Slowest relaxation of collisions that conserve two charges

N particles react by
A + C ⇌ 2B, k = 4 forward, 1 back
A + E ⇌ B + D, k = 4 forward, 1 back
A + F ⇌ B + E, k = 2 forward, 3 back
A + F ⇌ C + D, k = 2 forward, 3 back
B + E ⇌ C + D, k = 1 forward, 1 back
B + F ⇌ C + E, k = 1 forward, 6 back
D + F ⇌ 2E, k = 1 forward, 6 back
at rates k·nn′/N, or k·n(n − 1)/N for like reactants. Bound the master equation's least nonzero decay rate Δ, over all compositions, as N → ∞.

All bounds are rounded outwards (lower ones down, upper ones up). The percentage width comes from the printed bounds.

Write dp/dt = −Hp/N. Detailed balance holds at A:B:C:D:E:F = 1:2:1:2:1:3, so H is similar to a sum of positive terms hᵢⱼ, one for each pair of particles. It conserves n(B) + 2n(C) − 2n(D) − n(E) and n(B) + 2n(C) − n(D) + n(F). Two particles: H = [[4,−2], [−4,2]] on AC,BB; H = [[4,−1], [−4,1]] on AE,BD; H = [[4,−3,−3], [−2,4,−1], [−2,−1,4]] on AF,BE,CD; H = [[1,−6], [−1,6]] on BF,CE; H = [[1,−12], [−1,12]] on DF,EE; and H = 0 on any other pair. So a pair term has norm 13.

Upper bounds. The fractions obey a′ = −4ac − 4ae − 4af + b² + bd + 3be + 3cd, b′ = 8ac + 4ae + 2af − 2b² − bd − 4be − bf + cd + 6ce, c′ = −4ac + 2af + b² + be + bf − 4cd − 6ce, d′ = 4ae + 2af − bd + be − 4cd − df + 6e², e′ = −4ae + 2af + bd − 4be + bf + cd − 6ce + 2df − 12e², f′ = −4af + 3be − bf + 3cd + 6ce − df + 6e². Near an equilibrium, linear observables are eigenfunctions up to an error of order 1/√N, so each nonzero eigenvalue x of the linearized dynamics is at least Δ. Among the species present, its matrix is minus the Jacobian. For absent species it is instead minus the rate matrix of one such particle in that background, which counts as lost when a reaction leaves two of them. A search for equilibria with low x gave these examples. By composition A:B:C:D:E:F,
0:0:0:1:0:0 has [[0,0,0,0,0,0], [0,1,0,0,0,0], [0,0,4,0,0,0], [0,0,0,0,0,0], [0,0,0,0,0,0], [0,0,0,0,0,1]], x³(x − 1)²(x − 4) = 0, so Δ ≤ 1.
0:0:0:0:0:1 has [[4,0,0,0,0,0], [0,1,0,0,0,0], [0,0,0,0,0,0], [0,0,0,1,0,0], [0,0,0,0,0,0], [0,0,0,0,0,0]], x³(x − 1)²(x − 4) = 0, so Δ ≤ 1.
1:0:0:12:0:0 has [[0,0,0,0,0,0], [0,12,0,0,−4,0], [0,0,52,0,0,−2], [0,0,0,0,0,0], [0,−12,0,0,4,0], [0,0,−36,0,0,16]]/13, x³(13x − 16)(169x² − 884x + 760) = 0, so Δ ≤ (34 − 6√11)/13 ≤ 1.085.
0:0:1:0:0:18 has [[76,0,0,−3,0,0], [0,18,0,0,−6,0], [0,0,0,0,0,0], [−36,0,0,22,0,0], [0,−18,0,0,6,0], [0,0,0,0,0,0]]/19, x³(19x − 24)(361x² − 1862x + 1564) = 0, so Δ ≤ (49 − 3√93)/19 ≤ 1.057.
0:0:0:1:3:54 has [[228,−10,−3,0,0,0], [−120,67,−19,0,0,0], [−108,−57,22,0,0,0], [0,0,0,54,−36,1], [0,0,0,−108,72,−2], [0,0,0,54,−36,1]]/58, x³(58x − 127)(3364x² − 18386x + 19159) = 0, so Δ ≤ 1.402.
64:16:1:2048:128:48 has [[708,−2464,−5888,−19,208,256], [−616,2672,−3328,15,−198,−112], [−92,−208,9216,4,−10,−144], [−608,1920,8192,68,−1808,1920], [416,−1584,−1280,−113,3398,−4240], [192,−336,−6912,45,−1590,2320]]/2305, so Δ ≤ 1.449.

Lower bounds. H² sums products of pair terms that coincide (≥ 0), share one particle (T) or are disjoint (R ≥ 0). If T + tR ≥ κH for n particles and some fixed t, averaging over the n-subsets of N particles gives T + tR(n − 3)/(N − 3) ≥ κH(N − 2)/(n − 2). For large N the left side is at most H², so Δ ≥ κ/(n − 2). For n = 3, κ is the least generalized eigenvalue away from the zero mode. On the classes of connected states on which H acts, leaving out repeated spectra:
AAC,ABB: H = [[8,−2], [−8,2]], T = [[32,−8], [−32,8]], κ = 4
AAF,ABE,ACD,BBD: H = [[8,−3,−3,0], [−4,8,−1,−2], [−4,−1,8,−2], [0,−4,−4,4]], T = [[32,−24,−24,12], [−32,42,6,−12], [−32,6,38,−10], [32,−24,−20,10]], 18κ³ − 185κ² + 404κ + 144 = 0, κ = −0.3108
ABF,ACE,BBE,BCD: H = [[5,−6,−6,−3], [−1,14,−2,−1], [−2,−4,10,−1], [−2,−4,−2,5]], T = [[14,−36,−30,3], [−6,128,−28,−9], [−10,−56,64,−3], [2,−36,−6,9]], 48κ³ − 761κ² + 3161κ − 2544 = 0, κ = 1.055
ACF,BBF,BCE,CCD: H = [[8,−2,−3,−6], [−4,4,−6,0], [−2,−2,10,−2], [−2,0,−1,8]], T = [[38,−6,−15,−48], [−12,10,−30,36], [−10,−10,55,−20], [−16,6,−10,32]], 18κ³ − 205κ² + 600κ − 110 = 0, κ = 0.1963
ADE,BDD: H = [[4,−2], [−4,2]], T = [[4,−2], [−4,2]], κ = 1
ADF,AEE,BDE,CDD: H = [[5,−12,−3,−6], [−1,20,−1,0], [−2,−8,5,−2], [−2,0,−1,8]], T = [[14,−120,9,−30], [−10,224,−17,8], [6,−136,13,−10], [−10,32,−5,32]], 29κ³ − 462κ² + 1513κ − 648 = 0, κ = 0.5031
AEF,BDF,BEE,CDE: H = [[8,−1,−6,−3], [−4,3,−12,−6], [−2,−1,20,−1], [−2,−1,−2,10]], T = [[38,3,−108,−21], [12,6,−84,−12], [−36,−7,224,−16], [−14,−2,−32,49]], 55κ³ − 994κ² + 4428κ − 3870 = 0, κ = 1.154
AFF,BEF,CDF,CEE: H = [[8,−3,−3,0], [−4,5,−1,−12], [−4,−1,5,−12], [0,−1,−1,24]], T = [[32,−15,−15,72], [−20,20,16,−252], [−20,16,14,−180], [8,−21,−15,360]], 6κ³ − 115κ² + 352κ − 21 = 0, κ = 0.06087
BCF,CCE: H = [[1,−12], [−1,12]], T = [[6,−72], [−6,72]], κ = 6
DEF,EEE: H = [[1,−36], [−1,36]], T = [[24,−864], [−24,864]], κ = 24
That proves nothing.
For n = 4, t = 1, κ is the least generalized eigenvalue away from the zero mode. On the worst classes of connected states on which H acts, leaving out repeated spectra:
AADF,AAEE,ABDE,ACDD,BBDD: H = [[9,−12,−3,−6,0], [−1,28,−1,0,0], [−4,−16,9,−2,−4], [−4,0,−1,12,−2], [0,0,−4,−4,6]], T + R = [[60,−240,−15,−78,24], [−20,576,−29,8,4], [−20,−464,79,2,−36], [−52,64,1,108,−20], [32,64,−36,−40,28]], 59κ⁴ − 2226κ³ + 24929κ² − 90514κ + 51856 = 0, κ = 0.6994
ACFF,BBFF,BCEF,CCDF,CCEE: H = [[12,−2,−3,−6,0], [−4,6,−6,0,0], [−4,−4,11,−2,−24], [−4,0,−1,9,−12], [0,0,−1,−1,36]], T + R = [[108,−12,−30,−78,144], [−24,28,−48,36,144], [−40,−32,111,12,−936], [−52,12,6,60,−360], [8,4,−39,−30,1008]], 77κ⁴ − 3519κ³ + 43929κ² − 177972κ + 112788 = 0, κ = 0.7719
AFFF,BEFF,CDFF,CEEF: H = [[12,−3,−3,0], [−6,6,−1,−12], [−6,−1,6,−12], [0,−2,−2,24]], T + R = [[96,−30,−30,72], [−60,42,32,−264], [−60,32,30,−192], [24,−44,−32,384]], 7κ³ − 172κ² + 932κ − 344 = 0, κ = 0.3978
So Δ ≥ 0.198.

Lower bounds on Δ as n grows. Knabe's version uses only the n-particle gap ε and the pair term's norm, and the other columns are κ/(n − 2):
n | largest matrix | gap ε of H ≥ | Knabe (ε − 13)/(n − 2) | t = 0 | t = 1 | t = 100 | seconds
3 | 4 | 5.725 | none | fails (≈ −0.31) | fails (≈ −0.31) | fails (≈ −0.31) | 0.05
4 | 8 | 6.754 | none | 0.198 | 0.198 | 0.198 | 0.2
5 | 10 | 7.625 | none | 0.301 | 0.301 | 0.301 | 0.4
7 | 20 | 9.485 | none | 0.443 | 0.443 | 0.443 | 0.8
10 | 47 | 12.38 | none | 0.573 | 0.573 | 0.573 | 2

So 0.573 ≤ Δ ≤ 1, a width of 43% of the upper bound. A worst state (uncertified) at n = 10, t = 100 has mean composition ≈0:5:5:5:5:80%, against 0:0:0:0:0:100% for the nearest tied best equilibrium above.